A moment hierarchy for spins 1 on a truncated cube

All 24 sites have spin s = 1. H = Σ J Sᵢ·Sⱼ over 36 bonds:
J = 1 on the path 1–2–…–24, 1–3, 1–17, 2–11, 4–6, 5–20, 7–9, 8–24, 10–12, 13–15, 14–23, 16–18, 19–21, 22–24
It has 2.8×10¹¹ states and 48 site symmetries. Enclose its ground-state energy E₀.

Bounds are rounded outwards (lower ones down, upper ones up). Gaps and percentages come from the printed bounds.

Luttinger–Tisza. The matrix J has det(x − J) = x⁵(x + 2)⁵(x + 1)³(x − 1)(x − 2)³(x − 3)(x² − x − 4)³. Its lowest eigenvalue is −2 (5-fold), so J + μ ⪰ 0 for μ = 2. Then H + ½Σ μSᵢ² is a sum of squares, and E₀ ≥ −½Σ μ s(s+1) = −½(24×2×2) ≥ −48.000. With s² instead, unentangled states have ⟨H⟩ ≥ −24.000.

Or split H into solvable pieces and their symmetry images, and add up the minima. S(A) sums the spins on the sites A:
  0.5 S₁·S(2,3,17) ≥ −0.5×1×(3 + 1) = −2 [24 images]
Pairs in several pieces get their full J: 2×0.5 = 1 on 1–2, 1–17 (and pairs equivalent by symmetry). So E₀ ≥ −24×2 = −48.

Singlets on 1–17, 2–11, 3–4, 5–20, 6–7, 8–24, 9–10, 12–13, 14–23, 15–16, 18–19, 21–22 give E₀ ≤ −12×2 = −24.

Matrix-product states of spin 0 keeping 10, 30, 100 and 300 multiplets (35 s) certify E₀ ≤ −31.902, −33.256, −33.844 and −33.894. From below, minimize ⟨H⟩ over moments that obey ⟨O†O⟩ ≥ 0 for O in a growing span of operators, and two commutator conditions that any ground state meets. Quadratics are Sᵢ·Sⱼ, Sᵢ×Sⱼ and the symmetric traceless tensors SᵢᵃSⱼᵇ (also with i = j). Gaps are relative to the best trial energy, −33.894:
  the identity and the 24 spins, which is Luttinger–Tisza with the best μ (11 moments, <0.1 s): E₀ ≥ −48.000, gap 42%
  + quadratics on the 36 bonds (100 moments, 0.1 s): E₀ ≥ −36.434, gap 7.5%
  + quadratics on 84 pairs within distance 2 (288 moments, 0.4 s): E₀ ≥ −35.904, gap 5.9%
  + quadratics on all 276 pairs (899 moments, 7 s): E₀ ≥ −35.615, gap 5.1%
  + ⟨[H, Sᵢ·Sⱼ×Sₖ]⟩ = 0 (899 moments, 8 s): E₀ ≥ −35.580, gap 5.0%
  + ⟨[O†, [H, O]]⟩ ≥ 0 (899 moments, 17 s): E₀ ≥ −35.255, gap 4.0%
  + Sᵢ(Sⱼ·Sₖ) and Sᵢ·Sⱼ×Sₖ on connected sites (1641 moments, 24 s): E₀ ≥ −34.491, gap 1.8%
So −1.4372 ≤ E₀/24 ≤ −1.4122. Entanglement gains at least −24 + 33.894 = 9.894, and the enclosure's width, 0.597, is 6.0% of that.

The quadratics gain 12.385 in reaching −35.615. That bound falls to −36.179 (5% of the gain lost) without Sᵢ·Sⱼ, falls to −41.514 (48% of the gain lost) without Sᵢ×Sⱼ and falls to −35.755 (1% of the gain lost) without the tensors.

Uncertified mean ⟨Sᵢ·Sⱼ⟩ in the last relaxation (trial state in brackets), for 228 of the 276 pairs:
  distance 1: −0.675 (−0.633) on 24 pairs like 1–2, −1.523 (−1.559) on 12 pairs like 1–17
  distance 2: 0.444 (0.436) on 48 pairs like 1–4
  distance 3: −0.308 (−0.329) on 24 pairs like 1–5, −0.084 (−0.037) on 24 pairs like 1–6, −0.423 (−0.435) on 24 pairs like 1–15
  distance 4: 0.077 (0.035) on 48 pairs like 1–7
  distance 5: −0.135 (−0.048) on 12 pairs like 1–8
  distance 6: 0.128 (0.046) on 12 pairs like 1–24
The pieces' gap of 42% arises as the trial state's unrounded correlations give 0.5 S₁·S(2,3,17) ≈ −1.41 against −2.

With ⟨H⟩ at most the trial energy, quadratics and commutators certify that in any ground state ⟨Sᵢ·Sⱼ⟩, averaged over the 24 pairs like 1–2, is in [−0.824, −0.558], out of [−2, 1]. Likewise S(S+1) ≤ 13.4, so the total spin is at most 3.